Ranking 4 shapes of H₆⁵⁺

Shape I: Sites 1–6 are fixed at (0,1,1), (1,0,0), (1,2,0), (2,1,1), (2,3,1) and (3,2,2), in units of 2.8/√3.
Shape II: Sites 1–6 are fixed at (0,1,0), (1,0,1), (2,1,0), (2,3,0), (3,0,1) and (3,2,1), in units of 2.8/√3.
Shape III: Sites 1–6 are fixed at (0,0,0), (0,2,0), (1,1,1), (2,0,0), (2,2,0) and (3,3,1), in units of 2.8/√3.
Shape IV: Sites 1–6 are fixed at (0,0,1), (0,2,1), (1,1,0), (1,3,2), (2,0,1) and (3,1,2), in units of 2.8/√3.
Each site holds a proton. An electron in ℝ³ has H = −½Δ − Σ Zᵢ/rᵢ in atomic units, Zᵢ being the 6 charges and rᵢ its distances to them. How do I, II, III and IV rank by the ground energy E, and by E + U with the nuclear repulsion U?

Bounds are rounded outwards (lower ones down, upper ones up). Differences and the percentage come from the printed bounds.

First, each one's point group, its repulsion, and the upper bound from an atomic orbital exp(−Zᵢrᵢ) on the best site:
I (C₁): U = 7/2.8 + 3/√(31.36/3) + 2/√(62.72/3) + 2/√(86.24/3) + 1/5.6 is in [4.41688, 4.41689]. Site 4 feels the potential 3/2.8 + 2/3.23 ≈ 1.69, and gives E ≤ −2.17.
II (Cs): U = 5/2.8 + 4/√(31.36/3) + 2/√(62.72/3) + 4/√(86.24/3) is in [4.20634, 4.20635]. Site 3 feels the potential 3/2.8 + 2/3.23 ≈ 1.69, and gives E ≤ −2.17.
III (Cs): U = 5/2.8 + 4/√(31.36/3) + 3/√(62.72/3) + 2/√(86.24/3) + 1/√(148.96/3) is in [4.19394, 4.19395]. Site 3 feels the potential 4/2.8 + 1/4.57 ≈ 1.65, and gives E ≤ −2.12.
IV (Cs): U = 5/2.8 + 2/√(31.36/3) + 4/√(62.72/3) + 4/√(86.24/3) is in [4.02516, 4.02517]. Site 3 feels the potential 3/2.8 + 2/4.57 ≈ 1.51, and gives E ≤ −1.99.

By Lieb's monotonicity theorem, E can't fall if none of the 15 distances shrinks.
E(II) ≤ E(IV): sending II's sites 1–6 to IV's 4, 2, 3, 6, 1, 5 stretches R₁₃ from 3.23 to 4.57 and R₃₄ from 3.23 to 4.57.

Write E = −k²/2. Relative to −½Δ + k²/2, each k/rᵢ has the eigenvalue 1/n on the nth shell of Sturmians (hydrogen orbitals with exponent k) about its site. Raising these to 1/(N+1) past shell N can only strengthen the attraction, and dropping them only weaken it, so finite matrices enclose E (Birman–Schwinger). The table has these enclosures, and how many of the 6 pairs they order.
N | I | II | III | IV | by E | by E+U | time
2 | [−3.59, −1.31] | [−3.58, −1.24] | [−3.58, −1.27] | [−3.58, −1.19] | 0 | 0 | 0.1 s
4 | [−2.44, −2.05] | [−2.39, −1.96] | [−2.41, −1.98] | [−2.34, −1.84] | 0 | 0 | 0.1 s
6 | [−2.356, −2.294] | [−2.292, −2.227] | [−2.305, −2.217] | [−2.201, −2.101] | 4 | 3 | 0.4 s
8 | [−2.343, −2.319] | [−2.277, −2.251] | [−2.289, −2.261] | [−2.182, −2.150] | 5 | 5 | 1.6 s

N = 8 leaves open II/III in E, and II/III in E + U. The ground state is invariant under its point group, and the same shells give a floor ρ under the second invariant level. So an invariant Gaussian trial function with variance σ² has Temple's E ≥ ⟨H⟩ − σ²/(ρ − ⟨H⟩).
II: 390 functions (17 s) give E ≤ ⟨H⟩ ≤ −2.267030 and σ² ≤ 5.12×10⁻⁵; with ρ = −1.88, E(II) ≥ −2.267030 − 5.12×10⁻⁵/0.38703 ≥ −2.26717.
III: 441 functions (21 s) give E ≤ ⟨H⟩ ≤ −2.278740 and σ² ≤ 4.10×10⁻⁵; with ρ = −1.99, E(III) ≥ −2.278740 − 4.10×10⁻⁵/0.28874 ≥ −2.27889.

With the best bounds above, the differences in E are III − I in [0.040, 0.065], II − III in [0.01157, 0.01186] and IV − II in [0.085, 0.118]. So I < III < II < IV. The widest enclosure is 23% of the least difference between I and IV, 0.137. Despite a smaller U, III binds the electron better than II. The single orbitals wrongly put II below III. The differences in E + U are III − IV in [0.039, 0.073], II − III in [0.02396, 0.02427] and I − II in [0.134, 0.159]. So IV < III < II < I.